The ground-state spin of Fe₈ as a sulfide-bridged doubly bridged double cubane

Sites 1, 3…7 are Fe³⁺ (s = 5/2); sites 2, 8 are Fe²⁺ (s = 2). H = Σ J Sᵢ·Sⱼ over 14 bonds (model values, cm⁻¹):
J = 400 on 1–3, 1–4, 3–4, 5–6, 5–7, 6–7
J = 300 on 3–6, 4–5
J = 200 on 2–3, 2–4, 5–8, 6–8
J = 100 on 1–2, 7–8
Without diagonalizing, which total spin from 0 to 19 has the least energy E(S)? M is the total Sᶻ.

Bounds, including those in the coupled state's steps, are rounded outwards (lower ones down, upper ones up). Differences and the percentage come from the printed bounds.

Lieb–Mattis fails on the loop 1–2–3–1, with its 3 antiferromagnetic bonds. A best collinear state turns 3, 4, 7, 8 down and frustrates 1–2, 3–4, 5–6, 7–8, for an energy −23750 + 2×6000 = −11750 and |M| = 0.

S(A) sums the spins on the sites A, and a ⊗ b → c gives the sizes of two spins and of their sum. In a coupled state Sᵢ acts as gᵢS(A) (projection theorem), with g = 1 at first. Joining A to B adds the energy K times the product S(A)·S(B), where K = Σ J gᵢgⱼ over the bonds between them:
  Align S(1,2) to 9/2: g = 4/9 for s = 2 and 5/9 for s = 5/2, inner bonds 100×5 = 500.
  Align S(3,7) to 5: g = 1/2.
  Align S(4,8) to 9/2: g = 4/9 for s = 2 and 5/9 for s = 5/2.
  S(3,7) with S₆, 5 ⊗ 5/2 → 5/2: product (8.75 − 30 − 8.75)/2 = −15, K = 300×(1/2) + 400×(1/2) = 350, energy −5250; g scales by (30 − 15)/8.75 = 12/7 and −5/7.
  S(4,8) with S₅, 9/2 ⊗ 5/2 → 2: product (6 − 24.75 − 8.75)/2 = −13.75, K = 300×(5/9) + 200×(4/9) = 2300/9, energy −31625/9; g scales by (24.75 − 13.75)/6 = 11/6 and −5/6.
  S(3,6,7) with S(4,5,8), 5/2 ⊗ 2 → 9/2: product (24.75 − 8.75 − 6)/2 = 5, K = 400×(6/7)×(55/54) + 400×(−5/6)×(−5/7) + 200×(−5/7)×(22/27) + 400×(−5/6)×(6/7) + 100×(22/27)×(6/7) = 48200/189, energy < 1275.14; g scales by (8.75 + 5)/24.75 = 5/9 and 4/9.
  S(1,2) with S(3…8), 9/2 ⊗ 9/2 → 0: product (0 − 24.75 − 24.75)/2 = −24.75, K = 400×(10/21)×(5/9) + 400×(110/243)×(5/9) + 200×(4/9)×(10/21) + 200×(4/9)×(110/243) > 288.9803, energy < −7152.26.
So min E ≤ 500 − 5250 − 31625/9 + 1275.14 − 7152.26 < −14141, with S = 0. A matrix-product state certifies E(0) ≤ −15206. Any sector with a lower bound above that is out.

Split H − 1000M into solvable pieces, whose minima add up to a lower bound. M′ is a piece's own M:
  −100 S₁·S₂ is least at 5/2 ⊗ 2 → 9/2: 100×(−5) = −500; likewise S₇·S₈
  300 S₃·S₆ is least at 5/2 ⊗ 5/2 → 0: 300×(−8.75) = −2625; likewise S₄·S₅
  100 S(1,3,4)² − 300M′ is least at spin 1/2: 100×0.75 − 300×(1/2) = −75; likewise S(5,6,7)²
  100 S(1,2,3,4)² − 700M′ is least at spin 5/2: 100×8.75 − 700×(5/2) = −875; likewise S(5,6,7,8)²
Bonds in several pieces get their full J: 200 − 100 = 100 on 1–2; 2×200 = 400 on 1–3, 3–4 (and bonds equivalent by symmetry). The pieces' fields total 700 + 300 = 1000 on 1, 3…7; 700 on 2, 8. The field missing on single spins costs at most 2×300×2 = 1200. Subtract the squares' s(s+1) terms, 11700. The sum is −2×500 − 2×2625 − 2×75 − 2×875 − 1200 − 11700 = −21050, so at M = S, E(S) ≥ −21050 + 1000S. That reaches −15206 at S ≈ 5.84, and excludes S ≥ 6.

A moment bound minimizes ⟨H⟩ requiring only ⟨O†O⟩ ≥ 0 for spin polynomials O of a given degree (at degree 3, scalars and vectors on connected sites), and that S² acts as S(S+1) in the moments used. Optimality adds two facts about a sector's lowest state: ⟨[H, Sᵢ·Sⱼ×Sₖ]⟩ = 0, and ⟨[O, [H, O]]⟩ ≥ 0 for O = Σ c Sᵢ·Sⱼ. Certified bounds on E(S) (costs are for S = 0), with a dash where one wasn't run:
S | multiplets | degree 1 (11 moments, <0.1 s) ≥ | degree 2 (135, 0.1 s) ≥ | + optimality (135, 0.2 s) ≥ | + degree 3 (654, 1 s) ≥ | trial ≤
0 | 2085 | −17800 | −15479 | −15390 | −15213 | −15206
1 | 6005 | −17708 | −15401 | −15313 | −15130 | −15116
2 | 9225 | −17523 | −15236 | −15146 | – | –
3 | 11,425 | −17237 | −14973 | – | – | –
4 | 12,460 | −16843 | −14591 | – | – | –
5 | 12,370 | −16325 | −14047 | – | – | –
The spins not listed are already excluded.

Degree 1 removes none; degree 2 removes S = 3, 4 and 5; optimality removes S = 2; degree 3 removes S = 1. E(0) is enclosed to 7 cm⁻¹ (0.046% of 15206). So the ground state has S = 0, as the collinear state suggests. The lowest level of another spin lies between −15146 + 15206 = 60 and −15116 + 15213 = 97 cm⁻¹ higher.

Uncertified, symmetrized ⟨Sᵢ·Sⱼ⟩ at S = 0 in the last relaxation (trial state in brackets), for one bond of each symmetry class: 4.91 (4.92) on 1–2, −5.62 (−5.63) on 1–3, −4.18 (−4.18) on 2–3, 0.52 (0.53) on 3–4, −7.11 (−7.11) on 3–6.